Local energies of the XXZ chain

Each site n ∈ ℤ has a spin ½, with Pauli matrices Xₙ, Yₙ, Zₙ, and

H = Σₙ [XₙXₙ₊₁ + YₙYₙ₊₁ − 0.75 ZₙZₙ₊₁].

Bound the ground-state energy per site, e, by Barta's inequality with Jastrow functions.

Bounds are rounded outwards (lower ones down, upper ones and ⟨H⟩ up), but a fraction's decimal after ≈ is rounded to the nearest. Gaps come from the printed bounds.

Turning sites 1, 3, … by π about z leaves no positive off-diagonal element. The ground state is then nonnegative, so for any ψ > 0, e is an average of the local energy Hψ/ψ per site over configurations, and at least its minimum.

For ψ = 1 the local energy is −0.75 on the repeated pattern ↑, −1.25 on ↑↓, −13/12 on ↑↑↓ and −1 on ↑↑↑↓, and a search of all patterns finds nothing lower than −1.25.

For ψ = Πₙ u^((1/2) ZₙZₙ₊₁), lowering Zₙ and raising Zₙ₊₁ multiplies ψ by u^(−Zₙ₋₁ + Zₙ₊₂) (with the values before the move).

pattern | local energy | at u = 23/24
↑ | −0.75 | −0.7500
↑↓ | 0.75 − 2u² | −1.0868
↑↑↓ | −13/12 | −1.0833
↑↑↑↓ | −1 | −1.0000
↑↑↓↓ | −u⁻² | −1.0888

Each piece of the local energy depends on at most four consecutive spins, so a configuration is a path through overlapping words, and the lowest is a cycle. The table shows a few, including the lowest from a search of them all, the pattern ↑↑↓↓, so e ≥ −576/529 ≈ −1.0888.

A matrix-product state of bond dimension 32 gives e ≤ −1.035. Each row below optimizes one factor for every product of z components of its type and of even degree. The factors printed above were simplified, so a row of the same type can do better. A gap is the distance to −1.035 as a fraction of |e| ≈ 1.035.

products | factors | e ≥ | gap | some lowest patterns | ⟨H⟩ in ψ | time
pairs, distance ≤ 1 | 1 | −1.0881 | 5.1% | ↑↓, ↑↑↓↓ | −1.008 | 0.01 s
pairs, distance ≤ 2 | 2 | −1.0881 | 5.1% | ↑↓, ↑↑↓↓ | −1.008 | 0.01 s
pairs, distance ≤ 3 | 3 | −1.060 | 2.4% | ↑↓, ↑↑↓↓, ↑↑↑↓↓↓ | −1.020 | 0.01 s
pairs, distance ≤ 4 | 4 | −1.060 | 2.4% | ↑↓, ↑↑↓↓, ↑↑↑↓↓↓ | −1.019 | 0.01 s
pairs, distance ≤ 5 | 5 | −1.051 | 1.5% | ↑↓, ↑↑↓↓, ↑↑↑↓↓↓ | −1.0258 | 0.02 s
pairs, distance ≤ 6 | 6 | −1.051 | 1.5% | ↑↓, ↑↑↓↓, ↑↑↑↓↓↓ | not computed | 0.08 s
degree ≤ 4, distance ≤ 5 | 15 | −1.050 | 1.4% | ↑↓, ↑↑↓↓, ↑↑↑↑↓↓↓↓ | −1.020 | 0.2 s
degree ≤ 4, distance ≤ 6 | 26 | −1.050 | 1.4% | ↑↓, ↑↑↓↓, ↑↑↑↑↓↓↓↓ | not computed | 0.3 s

So local energies and that state give −1.050 ≤ e ≤ −1.035. The lower bound comes from the optimized factors of the row “degree ≤ 4, distance ≤ 5”, by a separate certificate that is not printed. For comparison, locally translation-invariant density matrices on seven spins give e ≥ −1.050 (0.4 s).